Heat-bath dynamics of the Blume–Capel chain

Each site of an infinite chain has a spin +, 0 or −. A configuration's weight has a factor 2 for each bond ++ or −−, 1/2 for each bond +− or −+, 1/2 for each spin 0 and 2 for each spin +. At rate 1 each site is redrawn given all the others. Bound the generator's gap Δ in equilibrium.

All bounds are rounded outwards (lower ones down, upper ones up). The percentage width comes from the printed bounds.

Minus the generator is H = Σhᵢ, with projectors hᵢ = 1 − (conditional average over site i). In each context, with a dot for that site, the odds of +:0:− are
32:2:1 in +·+
8:1:1 in +·0 0·+
4:1:2 in +·− 0·0 −·+
2:1:4 in 0·− −·0
1:1:8 in −·−

Path coupling gives Δ ≥ κ if a one-site difference between two copies always heals faster, by κ, than it spreads. The difference heals at rate 1, and spreads at the total variation by which it shifts a neighbour's law. When the site beyond is +, 0, −, that is:
difference | either side | worst total
+/0 | 4/35, 8/35, 2/7 | 4/7
+/− | 12/35, 18/35, 18/35 | 36/35
0/− | 8/35, 2/7, 8/35 | 4/7
So κ = 1 − 36/35 = −1/35, which fails.

H² is H plus anticommutators, and only nearby ones can be negative. They obey {hᵢ,hⱼ} ≥ −c(hᵢ + hⱼ), with c the largest canonical correlation below 1 between the two sites, given the rest. The leading cases, one for each nonzero value:
context | joint weights | c²
+··+ | [[128,8,4], [8,1,1], [4,1,2]] | 0.07990
+··0 | [[64,8,8], [4,1,2], [2,1,4]] | 300125x² − 42630x + 18 = 0, x = 0.1416
+··− | [[32,8,16], [2,1,4], [1,1,8]] | 0.1533
0··0 | [[32,4,4], [4,1,2], [4,2,8]] | 60025x² − 14406x + 9 = 0, x = 0.2394
0··− | [[16,4,8], [2,1,4], [2,2,16]] | 240100x² − 59241x + 36 = 0, x = 0.2461
So c ≤ 0.497: H² ≥ (1 − 2c)H gives Δ ≥ 0.006.

The transfer matrix on +, 0, − is [[8,1,1], [4,1,2], [2,1,4]]/2. From 4x³ − 26x² + 36x − 3 = 0 its top eigenvalue is 4.564, with left vector (1, 0.1544, 0.2552) and right (1, 0.6177, 0.5105). Unrounded, these give P(++) = 0.715, P(+0) = 0.0552, P(+−) = 0.0456, P(0+) = 0.0552, P(00) = 0.00853, P(0−) = 0.0141, P(−+) = 0.0456, P(−0) = 0.0141, P(−−) = 0.0466, which add up to 1 before rounding.

Upper bounds. A test function Σₓe^(ikx)uₓ gives Δ ≤ f/S, its Dirichlet form over its variance, per site. Below, [w] is 1 where the string w occurs and 0 elsewhere. For u = spin at k = 0, f sums probability × rate × |change|² over one direction of each move that contributes: +(0→+)+ 0.0392 × 32/35 × 1; +(0→+)0 0.00605 × 4/5 × 1; +(0→+)− 0.0100 × 4/7 × 1; +(−→+)+ 0.0196 × 32/35 × 4; +(−→+)0 0.00605 × 4/5 × 4; +(−→+)− 0.0200 × 4/7 × 4; +(−→0)+ 0.0196 × 2/35 × 1; +(−→0)0 0.00605 × 1/10 × 1; +(−→0)− 0.0200 × 1/7 × 1; 0(0→+)+ 0.00605 × 4/5 × 1; 0(0→+)0 0.000934 × 4/7 × 1; 0(0→+)− 0.00154 × 2/7 × 1; 0(−→+)+ 0.00605 × 4/5 × 4; 0(−→+)0 0.00187 × 4/7 × 4; 0(−→+)− 0.00617 × 2/7 × 4; 0(−→0)+ 0.00605 × 1/10 × 1; 0(−→0)0 0.00187 × 1/7 × 1; 0(−→0)− 0.00617 × 1/7 × 1; −(0→+)+ 0.0100 × 4/7 × 1; −(0→+)0 0.00154 × 2/7 × 1; −(0→+)− 0.00255 × 1/10 × 1; −(−→+)+ 0.0200 × 4/7 × 4; −(−→+)0 0.00617 × 2/7 × 4; −(−→+)− 0.0204 × 1/10 × 4; −(−→0)+ 0.0200 × 1/7 × 1; −(−→0)0 0.00617 × 1/7 × 1; −(−→0)− 0.0204 × 1/10 × 1. S is the Fourier sum of the covariances at all distances, and both come from unrounded values. The best few distinct bounds from each length of string, with k the best multiple of π/2 or π/3 for each u:
u | mean | covariance at distance 0, 1, … | k | S | f | Δ ≤
spin | 0.710 | 0.419, 0.167, 0.0675 | 0 | 0.979 | 0.299 | 0.306
[+] | 0.816 | 0.150, 0.0494, 0.0198 | 0 | 0.3154 | 0.1157 | 0.367
[−] | 0.106 | 0.0950, 0.0353, 0.0142 | 0 | 0.213 | 0.0692 | 0.325
[+] − [0] | 0.738 | 0.349, 0.0684, 0.0263 | 0 | 0.5740 | 0.3035 | 0.529
[++] | 0.715 | 0.204, 0.115, 0.0379 | 0 | 0.5614 | 0.2685 | 0.479
[−−] | 0.0466 | 0.0444, 0.0182, 0.00677 | 0 | 0.1036 | 0.05018 | 0.485
[+++] | 0.627 | 0.234, 0.157, 0.0886 | 0 | 0.822 | 0.466 | 0.567
[−−−] | 0.0204 | 0.0200, 0.00853, 0.00350 | 0 | 0.0484 | 0.0312 | 0.645
Optimizing u on 2, 3, 4, 5 sites (6, 18, 54, 162 parameters, 0.2 s) gives Δ ≤ 0.298, 0.292, 0.291, 0.290 at k = 0.

Lower bounds. Let εₘ be the least nonzero level of m consecutive terms with the worst fixed boundary. Terms more than 1 apart commute, so their products are ≥ 0, and ‖h‖ ≤ 1. Squaring the block and adding its translates, as Knabe did, then gives Δ ≥ (mεₘ − 1)/(m − 1). Gosset and Mozgunov's weights j(m + 1 − j) on the terms give (35/32)(ε₅ − 1/7) at m = 5. A semidefinite program also finds a γ for which H² − γH splits into positive m-term pieces and positive distant products, so Δ ≥ γ.
m | largest matrix | εₘ ≥ | that boundary | Knabe | Gosset–Mozgunov | unknowns in the program | γ | seconds
2 | 9 | 0.5038 | 0…− | 0.0076 | 0.0076 | 27 | 0.153 | 0.05
3 | 27 | 0.3515 | −…− | 0.0272 | 0.0715 | 324 | 0.221 | 0.2
4 | 81 | 0.2953 | −…− | 0.0604 | 0.113 | 3159 | 0.262 | 9
5 | 243 | 0.2754 | −…− | 0.0942 | 0.144 | – | not run | 0.2

So 0.262 ≤ Δ ≤ 0.290, a width of 9.7% of the upper bound.